Weighted clusters for the spin-1/2 Heisenberg model on a bond-depleted kagome lattice, J = (1, 1, 0.5)

Spins 1/2 sit on an infinite kagome lattice with 1/6 of its bonds removed. Its 2D cell has nine sites (A1 to A3, B1 to B6), and B4(0,−1) is B4 shifted by (0,−1) cells. Each cell's 15 bonds form three symmetry classes:
class 1, J₁ = 1: A1–B1, A1–B3, A2–B2, A2–B4(0,−1), A3–B5(−1,1), A3–B6 (making three-site paths)
class 2, J₂ = 1: A1–A2(1,0), A1–A3(1,0), A2–A3 (making triangles)
class 3, J₃ = 0.5: B1–B2, B1–B5, B2–B5, B3–B4, B3–B6, B4–B6 (making triangles)
H = Σ J Sᵢ·Sⱼ counts each bond once, with ħ = 1. Bound the ground-state energy per site, e.

Bounds are rounded outwards (lower ones down, upper ones up), and a tiny safety margin can shift even round values. Unless stated otherwise, gaps and percentages come from the printed numbers.

Let c₁, c₂, c₃ be the means of ⟨S·S⟩ over each class. Then e = (2/3)c₁ + (1/3)c₂ + (1/3)c₃. Adding angular momenta shows 2c₁ + c₂ ≥ −5/4 on a three-arm star (A1, B1, B3, A2(1,0)) and 3c₃ ≥ −3/4 on a triangle (B1, B2, B5). Multiplying by 1/3 and 1/9 and summing gives e ≥ −0.5000.

Any state bounds e from above. These repeat a unit along the given cell vectors, perhaps with commuting or disjoint gates on top, so that interval arithmetic can evaluate them on the infinite lattice.
optimized unit | repeated by | e ≤
nine unentangled spins | (1,0) (0,1) | −0.25 + 10⁻⁶
nine spins with 15 commuting gates exp(−iθSᶻSᶻ), one a bond, in local axes | (1,0) (0,1) | −0.3740
one 9-site cluster | (1,0) (0,1) | −0.3818
two 9-site clusters joined by four 3-site gates | (1,0) (1,−2) | −0.3960

For Anderson's cluster bound, spread one cell's total couplings, 6 for c₁, 3 for c₂ and 3 for c₃, over the matching terms in a cluster, to make an operator W. Averaged over its symmetry copies, ⟨W⟩ = 9e in the ground state, so e ≥ λ/9 for its lowest eigenvalue λ. The weights can be tuned, and other terms added with weights that cancel over equivalent places, since neither changes that average. These are five of 46 clusters tried with tuned weights, each the best trade-off of bound and simplicity in its size range, except III, picked as a weaker contrast:
I, B1 with its three neighbours and two further sites: B1, B2, B5, A1, B3, A2(1,0)
II, B1 with its three neighbours and four further sites: B1, B2, B5, A1, A2(1,0), A3(1,0), B3, A3(1,−1)
III, a class-3 triangle with its three neighbours and three further sites: B1, B2, B5, A1, A2, A3(1,−1), A3, A1(0,−1), A2(1,0)
IV, a class-2 triangle with its six neighbours and two further sites: A1, A2(1,0), A3(1,0), B6(1,0), B1, B2(1,0), B3, B4(1,−1), B5(0,1), B5, B2
V, A1 with its four neighbours and eight further sites: A1, A2(1,0), A3(1,0), B1, B3, B4, B5, B2, B6, B5(0,1), B4(1,−1), B2(1,0), B6(1,0)

The table has certified lower bounds on e, with the number of free weights in brackets. The gap is from a row's best bound to the best trial state's energy, relative to that energy's magnitude, 0.3960.
cluster | sites | bonds by class | equal weights | tuned weights | added pair terms | added four-site terms | gap | seconds
I | 6 | 2+1+3 | −0.5001 | −0.4919 (3) | none free | none free | 24% | 0.1
II | 8 | 3+3+3 | −0.5377 | −0.4353 (6) | −0.4332 (11) | −0.4308 (21) | 8.8% | 0.3
III | 9 | 3+3+3 | −0.5652 | none free | −0.5541 (1) | none free | 40% | 0.1
IV | 11 | 6+3+3 | −0.4454 | −0.4311 (9) | −0.4274 (31) | not run | 7.9% | 1
V | 13 | 6+3+6 | −0.4454 | −0.4274 (5) | −0.4236 (17) | not run | 7.0% | 3
On V, tuned weights close 36% of the gap from −0.4454 and added pair terms 7.7%. The 8 sites of II beat the 9 of III by 0.1233.

Number the sites of V from 1 to 13. Each row's terms share its weight evenly.
for | terms | equal weight | mean in a ground state of that W | tuned weight
c₁ | 1–4, 1–5 | 2 | −0.475 | 4.43
c₁ | 2–11, 3–10 | 2 | −0.475 | 0.78
c₁ | 2–12, 3–13 | 2 | −0.475 | 0.79
c₂ | 1–2, 1–3 | 2 | −0.135 | 2.44
c₂ | 2–3 | 1 | −0.135 | 0.56
c₃ | 4–7, 5–6 | 1 | 0.000 | 1.2
c₃ | 4–8, 5–9 | 1 | 0.000 | 1.21
c₃ | 6–9, 7–8 | 1 | −0.750 | 0.59
Equal weights let c₃ be −0.750 on 6–9 but 0.000 on the equivalent 4–7. Tuning gives these two terms the weights 0.30 and 0.60, and both means become −0.215 in a mixture of the tuned W's lowest states. For total Sᶻ = 1/2, 3/2, 5/2, 7/2, 9/2, W's lowest levels are −3.8472, −3.8472, −3.8472, −3.2702, −2.4042, and no other sector goes below the least of them. With these rounded weights, interval Cholesky factorization proves W ≥ −3.8473, so e ≥ −0.4275. The table's −0.4274 comes from a separate certificate, with the weights tuned to seven decimals.

That optimum still tells apart operators that the lattice makes equivalent. Added terms equalize the sets (a), (b) and (c) in turn, each the best of up to four tried, using four of the twelve further free weights.
set | added terms | mean just before its turn | weight
(a) | S·S on 4–9, 5–8 | −0.138 | −0.16
(a) | S·S on 6–10, 7–11 | 0.040 | 0.16
(b) | S·S on 4–10, 5–11 | −0.063 | 0.1
(b) | S·S on 4–12, 5–13 | −0.059 | 0
(b) | S·S on 10–12, 11–13 | −0.299 | −0.1
(c) | S·S on 4–5 | 0.225 | −0.8
(c) | S·S on 10–13, 11–12 | 0.247 | 0.8
The eight earlier weights are now 3.22, 1.41, 1.37, 2.19, 0.81, 1.23, 1.21, 0.56. With this rounding, W ≥ −3.8176, so e ≥ −0.4242, a gain of 0.0033. With unrounded weights, the three steps bring 35%, 31% and 34% of the gain. The table's −0.4236 comes from a separate certificate, with all 17 free weights tuned to seven decimals.

The best lower bound is the table's entry for V with added pair terms, whose certificate isn't printed. So −0.4236 ≤ e ≤ −0.3960, which is 0.1460 to 0.1736 below the unentangled state's −0.25. Diagonalizing 18 sites with periods (1,0) (1,−2) gives an uncertified −0.4151.
uncertified mean | optimum of cluster V | best trial state | difference × coefficient in e
c₁ | −0.4620 | −0.4492 | 0.0085
c₂ | −0.1349 | −0.1404 | −0.0018
c₃ | −0.2117 | −0.1496 | 0.0207
The last column adds up to 0.0274, which differs from cluster V's gap of 0.0276 owing to rounding.

Retuning cluster V, without added terms, at other values of J₃ gives these bounds, beside its uncertified means:
J₃ | e ≥ | c₁ | c₂ | c₃
−0.1 | −0.3726 | −0.47 | −0.14 | 0.17
0.1 | −0.3729 | −0.47 | −0.14 | −0.19
0.3 | −0.3993 | −0.47 | −0.14 | −0.21
0.7 | −0.4564 | −0.46 | −0.14 | −0.22
0.9 | −0.4862 | −0.45 | −0.14 | −0.23
1.3 | −0.5474 | −0.45 | −0.15 | −0.23
Used as a trial state at another J₃, the original ground state has energy e + ((2/3)c₃)(J₃ − 0.5), which can't be below that row's bound. Since e ≤ −0.3960, J₃ = 1.3 gives c₃ ≥ (−0.5474 + 0.3960)/(8/15) ≥ −0.284 and J₃ = 0.1 gives c₃ ≤ (−0.3729 + 0.3960)/(−4/15) ≤ −0.086.